Intensity-dependent Rabi model: can a converged truncation be trusted?

A doublet (σz = ±1, σ₊ = σ₋† = |↑⟩⟨↓|) couples to an untruncated oscillator a. In units of a's quantum,
H = a†a + 6σz + 0.48(a√(a†a) + √(a†a)a†)(σ₊ + σ₋).
Among the states that H connects to |0,↓⟩ (no quanta), the lowest level seems to settle when a few are kept. Is that plateau the sector's ground energy?

Bounds are rounded outwards (lower ones down, upper ones up). Gaps and percentages come from the printed numbers, and the percentage for the plateau is rounded up.

a√(a†a)σ₊ annihilates |0,↓⟩, and √(a†a)a†σ₊ and √(a†a)a†σ₋ alternately generate |0,↓⟩, |1,↑⟩, |2,↓⟩, |3,↑⟩, |4,↓⟩, …. In this chain d(n) = ⟨n|H|n⟩ and β(n) = ⟨n−1|H|n⟩², counting sites from 0.
|2j,↓⟩: d(2j) = 2j − 6, β(2j) = 0.2304(2j)².
|2j+1,↑⟩: d(2j+1) = (2j+1) + 6 = 2j + 7, β(2j+1) = 0.2304(2j+1)².
Thus d = −6, 7, −4, 9, −2, 11, 0, 13, … and β = 0, 0.2304, 0.9216, 2.0736, 3.6864, 5.76, 8.2944, 11.2896, ….

Cut after sites 1, 2, 3, 4, 6 and 8, the chain gives the upper bounds −6.01769898, −6.01834142, −6.01839042, −6.01839386, −6.01839424 and −6.01839424.

Further along, a flat wave of alternating sign has about this energy:
n | (d(n) + d(n+1))/2 | β(n+1) | β(n+2) | mean d minus both √β
2 | 2.5 | 2.0736 | 3.6864 | −0.860
4 | 4.5 | 5.76 | 8.2944 | −0.780
10 | 10.5 | 27.8784 | 33.1776 | −0.540
20 | 20.5 | 101.6064 | 111.5136 | −0.140
40 | 40.5 | 387.3024 | 406.4256 | 0.660
100 | 100.5 | 2350.3104 | 2397.0816 | 3.06
200 | 200.5 | 9308.3904 | 9401.2416 | 7.06
400 | 400.5 | 37048.5504 | 37233.5616 | 15.1

For any weight q > 0, a link can lower the energy by at most qψ(n)² + (β/q)ψ(n−1)², by a completed square. So H ≥ diag R, with R(n) = d(n) − q(n) − β(n+1)/q(n+1) and q(0) = 0. The weights q(2j) = 0.64(2j) and q(2j+1) = 0.64(2j+1) give
R(2j) = 2j − 6 − 0.64(2j) − 0.36(2j+1) = −6.36,
R(2j+1) = 2j + 7 − 0.64(2j+1) − 0.36(2j+2) = 5.64.
So the lowest energy is E ≥ R(0) = −6.36.

Now keep up to 7 sites exact. For the tail, q(2j) = 0.48(2j) and q(2j+1) = 0.5(2j+1) give
R(2j) = 2j − 6 − 0.48(2j) − 0.4608(2j+1) = 0.1184j − 6.4608,
R(2j+1) = 2j + 7 − 0.5(2j+1) − 0.48(2j+2) = 0.04j + 5.54.
Beyond site 6, R(n) ≥ R(8) = −5.9872 ≥ x = −6.01841, so there the pivots of H − x, eliminated inwards by p(n) = d(n) − x − β(n+1)/p(n+1), are at least q(n). From q(7) = 3.5, rounding down:
p(6): 6.01841 − 11.2896/3.5 → 2.79281
p(5): 17.01841 − 8.2944/2.79281 → 14.04849
p(4): 4.01841 − 5.76/14.04849 → 3.6084
p(3): 15.01841 − 3.6864/3.6084 → 13.99679
p(2): 2.01841 − 2.0736/13.99679 → 1.87026
p(1): 13.01841 − 0.9216/1.87026 → 12.52564
p(0): 0.01841 − 0.2304/12.52564 → 0.00001
All are positive, so E ≥ −6.01841. Each row below is a separate certificate, whose pivots keep more digits than the worked ones. With S = d(0) − E ≈ 0.0184:
last site kept | lower (pivots) | upper (chain cut there) | gap/S | time
1 | −6.35 (tail) | −6.01 | 18 | 3 ms
2 | −6.23 (tail) | −6.01 | 12 | 3 ms
3 | −6.23 (tail) | −6.01 | 12 | 3 ms
4 | −6.106 (tail) | −6.018 | 4.8 | 3 ms
5 | −6.106 (tail) | −6.018 | 4.8 | 3 ms
6 | −6.018394292 | −6.018394244 | 2.6e-6 | 4 ms
(tail): set by the least R further out.

So the plateau is the lowest level, to within 0.0003% of S. The last trial state peaks on site 0, |0,↓⟩, with ⟨a†a⟩ ≈ 0.00226 and ⟨σz⟩ ≈ −0.997 (uncertified). The first bound is short by 1857% of S.